Partition function of an Ising spin glass on a bipyramid over an 8-gon

Spins σ = ±1 on sites a to j have H = −ΣJσσ′ over 24 bonds.
J = 1: ab, ac, ad, ae, af, ag, ah, ai, bi, bj, cd, cj, de, dj, ef, fg, fj, gh, gj, hi, hj, ij
J = −1: bc, ej
Bound ln Z at kT = 2.

Bounds are rounded outwards (lower ones down, upper ones up), and the gaps between them come from the printed numbers.

As a trial state, keep only the tree ad, ae, af, ag, ah, ai, bi, cd, dj. Correlations multiply along it, with t = tanh(1/2) = 0.4621, so the other bonds' J⟨σσ⟩ are: ab via i, t²; ac via d, t²; bc via iad, −t⁴; bj via iad, t⁴; cj via d, t²; de via a, t²; ef via a, t²; ej via ad, −t³; fg via a, t²; fj via ad, t³; gh via a, t²; gj via ad, t³; hi via a, t²; hj via ad, t³; ij via ad, t³. Gibbs–Bogoliubov adds (8t² + 3t³)/T to 10 ln 2 + 9 ln cosh(1/2), so ln Z ≥ 9.014. Retuning the tree's correlations gives 11.137, with ad moving most, to 0.99.

If a random tree contains each bond with probability ρ, then H is the mean of tree models with couplings J/ρ, and convexity bounds ln Z from above. With the three trees
ah, bc, bi, cd, dj, ef, fg, gj, hj
ac, ad, af, ag, ai, bj, de, gh, gj
ab, ad, ae, ag, cj, ej, fj, hi, ij
equally likely, ln Z ≤ 10 ln 2 + 7 ln cosh(3/2) + 2 ln cosh(3/4) ≤ 13.437. Over all 150,528 spanning trees, ρ is the effective resistance: 59/168 on ab, ac, ad, ae, af, ag, ah, ai, bj, cj, dj, ej, fj, gj, hj, ij; 71/168 on bc, bi, cd, de, ef, fg, gh, hi. That gives 13.314.

Any n sites can hold Σρ ≤ n − 1, and within that limit the best ρ evens out |J|/ρ. The densest part is the whole graph, with Σ|J| = 24 for nine tree bonds. So ln Z ≤ 10 ln 2 + 9 ln cosh(4/3) ≤ 13.298, whatever the signs.

Splitting Z by the relative signs of some spins merges them into one, which feels the sum of their fields. Each line bounds one branch's ln Z with its own best ρ, after any constant ΣJσσ′/T among the merged spins.
a = j: field 2b + 2c + 2d + 2f + 2g + 2h + 2i; 9 ln 2 + 7 ln cosh(10/7) + ln cosh(1) ≤ 12.211
a = −j: field 2e; 9 ln 2 + ln cosh(1) + 7 ln cosh(4/7) ≤ 7.758
a = j = c: field b + 3d + 2f + 2g + 2h + 2i; 1 + 8 ln 2 + ln cosh(3/2) + 4 ln cosh(11/8) + 2 ln cosh(1) ≤ 11.244
a = j = −c: field 3b + d + 2f + 2g + 2h + 2i; −1 + 8 ln 2 + 5 ln cosh(3/2) + 2 ln cosh(3/4) ≤ 9.339
a = −j = c: field −b + d + 2e; 8 ln 2 + 2 ln cosh(1) + 5 ln cosh(3/5) ≤ 7.264
a = −j = −c: field b − d + 2e; 8 ln 2 + 2 ln cosh(1) + 5 ln cosh(3/5) ≤ 7.264
a = j = c = h: field b + 3d + 2f + 3g + 3i; 2 + 7 ln 2 + 4 ln cosh(3/2) + 2 ln cosh(1) ≤ 11.1414
a = j = c = −h: field b + 3d + 2f + g + i; 7 ln 2 + ln cosh(3/2) + 3 ln cosh(1) + 2 ln cosh(3/4) ≤ 7.5254
a = j = −c = h: field 3b + d + 2f + 3g + 3i; 7 ln 2 + 2 ln cosh(7/4) + 2 ln cosh(3/2) + 2 ln cosh(3/4) ≤ 9.2527
a = j = −c = −h: field 3b + d + 2f + g + i; −2 + 7 ln 2 + ln cosh(3/2) + 3 ln cosh(1) + 2 ln cosh(3/4) ≤ 5.5254
a = −j = c = h: field −b + d + 2e + g + i; 7 ln 2 + 2 ln cosh(1) + 4 ln cosh(3/4) ≤ 6.7527
a = −j = c = −h: field −b + d + 2e − g − i; 7 ln 2 + 2 ln cosh(1) + 4 ln cosh(3/4) ≤ 6.7527
a = −j = −c = h: field b − d + 2e + g + i; 7 ln 2 + 2 ln cosh(1) + 4 ln cosh(3/4) ≤ 6.7527
a = −j = −c = −h: field b − d + 2e − g − i; 7 ln 2 + 2 ln cosh(1) + 4 ln cosh(3/4) ≤ 6.7527
The table sums Z over these branches and those of further splits, giving each its own retuned tree for the lower bound. The spins are picked greedily for the upper bound, in an untimed search. Gaps are relative to ln Z − 10 ln 2, which by enumeration is 4.322.
spins merged | ln Z ≥ | ln Z ≤ | gap | time
aj | 11.189 | 12.223 | 24% | 0.07 s
ajc | 11.211 | 11.415 | 4.7% | 0.1 s
ajch | 11.214 | 11.350 | 3.1% | 0.2 s
ajche | 11.237 | 11.300 | 1.5% | 0.3 s
ajchef | 11.242 | 11.275 | 0.76% | 0.6 s
ajchefb | 11.252 | 11.253 | 0.023% | 0.06 s

Of 16 rings of 3 bonds, abc, bcj, dej and efj are frustrated; of 44 rings of 4 bonds, 13 are frustrated. Enumeration gives the levels −20 (×2), −16 (×6), −12 (×24), −8 (×62), … and ln Z = 11.253. Bethe's choice ρ = 1 gives 9.814, which the bounds already show to be too low. At other temperatures, without branching, ln Z is bounded as follows.
T | tree ≥ | exact | reweighted ≤
8 | 7.02 | 7.14 | 7.43
4 | 7.50 | 7.88 | 8.80
1 | 20.74 | 20.75 | 24.74
1/2 | 40.69 | 40.69 | 48.70